Two-electron density-matrix bounds for boron trichloride (BCl₃) with B–Cl at 3 Å, (12e, 10o)

The model geometry is planar D3h, with these bond lengths in Å: each B–Cl 1.74. From there B–Cl1, B–Cl2 and B–Cl3 are set to 3 Å, the pieces moving rigidly. H is the Coulomb Hamiltonian of 12 electrons in the 10 natural orbitals of a ¹A₁ CASSCF/cc-pVDZ solution, with 22 inner orbitals (11 a₁, 1 a₂, 2 b₁, 8 b₂) kept full. This finite model is defined by its integrals in double precision, and its lower bounds say nothing about the continuum.

Orbitals (C2v labels; main atomic weights):
1 (b₁): nonbonding π; Cl 3p 98%
2 (a₂): nonbonding π; Cl2/Cl3 3p 100%
3 (b₁): nonbonding π; Cl1 3p 67%, Cl2/Cl3 3p 33%
4 (a₁): B 2s
5 (a₁): σ(B–Cl1); Cl1 3p 55%, Cl2/Cl3 3p 28%
6 (b₂): σ(B–Cl2, B–Cl3); Cl2/Cl3 3p 83%, B 2p 17%
7 (a₁): σ*(B–Cl); Cl 3p 91%, B 2s 9%
8 (a₁): σ*(B–Cl1); B 2p 81%, Cl1 3p 12%
9 (b₂): σ*(B–Cl2, B–Cl3); B 2p 81%, Cl2/Cl3 3p 17%
10 (b₁): B 2pπ

The determinant Φ with occupations |2222220000⟩ lies at −1402.7985 hartree. E is H's lowest singlet eigenvalue, in millihartree (mEh) from there, and −E will be called the correlation energy. How closely does each positivity condition bound E, and what does it forbid?

Energy bounds are rounded outwards (lower ones down, upper ones up). The gaps and percentages that follow come from the printed numbers, and are rounded down where marked ≥.

⟨H⟩ is linear in the one- and two-electron density matrices (the moments), so its minimum under conditions that every state obeys is a lower bound, here certified in interval arithmetic. The minimizing moments are called the optimum. With annihilators a, occupations n = a†a and their total N, ⟨B†B⟩ ≥ 0 for any linear combination B of monomials aa (D), a†a† (Q) or a†a (G). For aaa (T1) or a†aa (T2), the three-electron terms cancel in ⟨B†B + BB†⟩ ≥ 0. The moments are spin-invariant, and obey the sum rules ⟨X(N − 12)⟩ = ⟨XS_z⟩ = 0 for X = 1 or a†a. So the 12 electrons form 21 singlet and 45 triplet pairs, and the 8 holes 10 and 18. The 737 distinct moments fill blocks of these sizes.
operators | A₁ | A₂ | B₁ | B₂
D, Q, spin 0 | 20 | 10 | 14 | 11
D, Q, spin 1 | 10 | 10 | 14 | 11
G, spin 0 | 30 | 20 | 28 | 22
G, spin 1 | 30 | 20 | 28 | 22
T1, spin 1/2 | 88 | 77 | 87 | 78
T1, spin 3/2 | 26 | 34 | 30 | 30
T2, spin 1/2 | 268 | 232 | 264 | 236
T2, spin 3/2 | 114 | 111 | 117 | 108

H couples Φ by V = 108 mEh to a function with occupations |2222202000⟩ that lies Δ = 147 above it, so those two alone reach about Δ/2 − √(V² + Δ²/4) = −57. Full CI (3,564 ¹A₁ functions) gives a state Ψ with the leading weights |2222220000⟩ 0.515, |2222202000⟩ 0.100, |2222022000⟩ 0.100, |2222111010⟩ 0.060, |2222021100⟩ 0.030, |2222201100⟩ 0.030 and occupations 1.991, 1.989, 1.989, 1.883, 1.524, 1.524, 0.690, 0.168, 0.168, 0.074. With such a weight, Φ may lie well above the Hartree–Fock determinant, which would make relative gaps look smaller. Another singlet lies only about 14 mEh higher, so an optimum may resemble a mixture of states more than Ψ. Ψ proves E ≤ −214.61 and is numerically exact, so a lower bound's gap to that is its own slack. Among cheaper upper bounds, CISD (94 functions) gives −169, CISDT (467 functions) gives −186 and CISDTQ (1,425 functions) gives −211.6.

In the ladder, Pauli caps each spin orbital at one electron. An eigenvalue is the least value of a condition's mean square over B with coefficients of norm 1, and the last column has those below −10⁻⁵ of the next two conditions, at each optimum.
conditions | E ≥ | gap | gap over −E | seconds | eigenvalues
D | −6150 | 5935.39 | 2766% | 0.2 | Q −4.5, G −25
D+Pauli | −5909 | 5694.39 | 2653% | 0.3 | Q −1.0, G −10
DQ | −1322 | 1107.39 | 516% | 0.3 | G −2.6, T1 −0.50
DG | −333.2 | 118.59 | 55% | 0.3 | Q −0.24, T1 −0.23
DQG | −248.5 | 33.89 | 16% | 0.4 | T1 −0.039, T2 −0.057
DQG+T1 | −239.7 | 25.09 | 12% | 1.2 | T2 −0.024
DQG+T2 | −219.90 | 5.29 | 2.5% | 9.8 | T1 −0.0021
DQG+T1+T2 | −219.84 | 5.23 | 2.4% | 11 | –

D alone lets orbital 7 [σ*(B–Cl)] hold 5.17 electrons, and Pauli closes 4.1% of the D gap.

The D+Pauli optimum violates Q, for example on orbital 3 [nonbonding π]. For B = a†₃↑a†₃↓, B†B = (1−n₃↑)(1−n₃↓) = 1 − n₃↑ − n₃↓ + n₃↑n₃↓ has the rounded mean 0.000 in Ψ, but −0.998 in that optimum. In all, Q closes 81% of the D+Pauli gap. Imposing this inequality alone gains next to nothing.

The DQ optimum violates G, for example on orbitals 1 [nonbonding π] and 10 [B 2pπ]. For B = a†₁↑a₁₀↓, B†B = (1−n₁↑)n₁₀↓ = n₁₀↓ − n₁↑n₁₀↓ has the rounded mean 0.000 in Ψ, but −0.563 in that optimum. In all, G closes 97% of the DQ gap. Imposing this inequality alone gains next to nothing. All of G on these 2 orbitals gains next to nothing.

The DG optimum violates Q, for example on orbitals 1, 2, 3 [nonbonding π]. Take B₁ = a†₂↓a†₃↑ and B₂ = a†₁↑a†₂↓.
rounded mean of | Ψ | DG
B₁†B₁ = (1−n₂↓)(1−n₃↑) = 1 − n₂↓ − n₃↑ + n₂↓n₃↑ | 0.000 | 0.035
B₂†B₂ = (1−n₁↑)(1−n₂↓) = 1 − n₁↑ − n₂↓ + n₁↑n₂↓ | 0.000 | −0.002
B₁†B₂ = (1 − n₂↓)a†₁↑a₃↑ | 0.000 | −0.089
The last column's −0.002 for B₂ is already impossible, and the cross term makes it worse. For B = B₁ + B₂, ⟨B†B⟩ = 0.035 − 0.002 − 2×0.089 = −0.145, against 0.000 in Ψ. In all, Q closes 71% of the DG gap. Imposing this 2×2 block alone gains next to nothing. All of Q on these 3 orbitals gives E ≥ −301.8, or 37% of the gain from Q.

The DQG optimum violates T1, for example on orbitals 5 [σ(B–Cl1)], 6 [σ(B–Cl2, B–Cl3)], 7 [σ*(B–Cl)], 8 [σ*(B–Cl1)] and 9 [σ*(B–Cl2, B–Cl3)]. Take B₁ = a₉↑a₇↑a₆↑ and B₂ = a₈↑a₇↑a₅↑ (braces are anticommutators).
rounded mean of | Ψ | DQG
{B₁†, B₁} = n₆↑n₇↑n₉↑ + (1−n₆↑)(1−n₇↑)(1−n₉↑) = 1 − n₆↑ − n₇↑ − n₉↑ + n₆↑n₇↑ + n₆↑n₉↑ + n₇↑n₉↑ | 0.019 | −0.002
{B₂†, B₂} = n₅↑n₇↑n₈↑ + (1−n₅↑)(1−n₇↑)(1−n₈↑) | 0.019 | −0.002
{B₁†, B₂} = [n₇↑ + (1−n₇↑)]a†₆↑a†₉↑a₈↑a₅↑ = a†₆↑a†₉↑a₈↑a₅↑ | −0.018 | −0.017
The last column's −0.002 for B₁ is already impossible, and the cross term makes it worse. For B = B₁ + B₂, ⟨B†B + BB†⟩ = −0.002 − 0.002 − 2×0.017 = −0.038, against 0.002 in Ψ. In all, T1 closes 26% of the DQG gap. Imposing this 2×2 block alone gives E ≥ −248.1, or 4.5% of the gain from T1. All of T1 on these 5 orbitals gives E ≥ −247.1, or 16% of that gain.

The DQG optimum violates T2, for example on orbitals 4 [B 2s] and 7 [σ*(B–Cl)]. For B = a†₄↓a₇↑a₄↑, {B†, B} = n₄↑(1−n₄↓)n₇↑ + (1−n₄↑)n₄↓(1−n₇↑) = n₄↓ − n₄↑n₄↓ + n₄↑n₇↑ − n₄↓n₇↑ has the mean 0.006 in Ψ, but −0.009 in that optimum. In all, T2 closes 84% of the DQG gap. Imposing this inequality alone gains next to nothing. All of T2 on these 2 orbitals gives E ≥ −248.2, or 1.0% of the gain from T2.

T2 closes 79% of the DQG+T1 gap. Its eigenvalue −0.024 at that optimum belongs to B = 0.37 a†₄↓a₅↓a₄↑ − 0.35 a†₄↓a₈↓a₄↑ + 0.34 n₄↓a₅↑ − 0.22 n₄↓a₈↑ − 0.21 a†₇↓a₈↓a₄↑ + …

The optima's moments, here and above, are uncertified. In this selection, n with no arrow counts both spins, and S is an orbital's spin.
rounded mean of | Ψ | DQG+T1+T2 | DQG+T1 | DQG | DQ
n₁ | 1.991 | 1.961 | 1.910 | 1.927 | 1.368
n₂, n₃ | 1.989 | 1.942 | 1.890 | 1.911 | 1.625
n₄ | 1.883 | 1.857 | 1.828 | 1.813 | 1.026
n₅, n₆ | 1.524 | 1.546 | 1.587 | 1.581 | 1.110
n₇ | 0.690 | 0.743 | 0.799 | 0.795 | 1.129
n₈, n₉ | 0.168 | 0.179 | 0.181 | 0.181 | 1.005
n₁₀ | 0.074 | 0.107 | 0.148 | 0.120 | 0.997
a†₇↑a†₇↓a₅↓a₅↑ | −0.245 | −0.219 | −0.198 | −0.226 | 0.216
a†₁₀↑a†₁₀↓a₄↓a₄↑ | −0.134 | −0.134 | −0.165 | −0.174 | 0.067
a†₈↑a†₈↓a₄↓a₄↑ | −0.087 | −0.093 | −0.144 | −0.152 | 0.212
S₇·S₈ | −0.053 | −0.055 | −0.044 | −0.051 | 0.008
S₅·S₆ | −0.052 | −0.045 | −0.044 | −0.038 | −0.106

So −219.84 ≤ E ≤ −214.61. CISD provably holds at least 169/248.5 ≥ 68.0% of the correlation energy by DQG, and 169/219.84 ≥ 76.8% by DQG+T1+T2.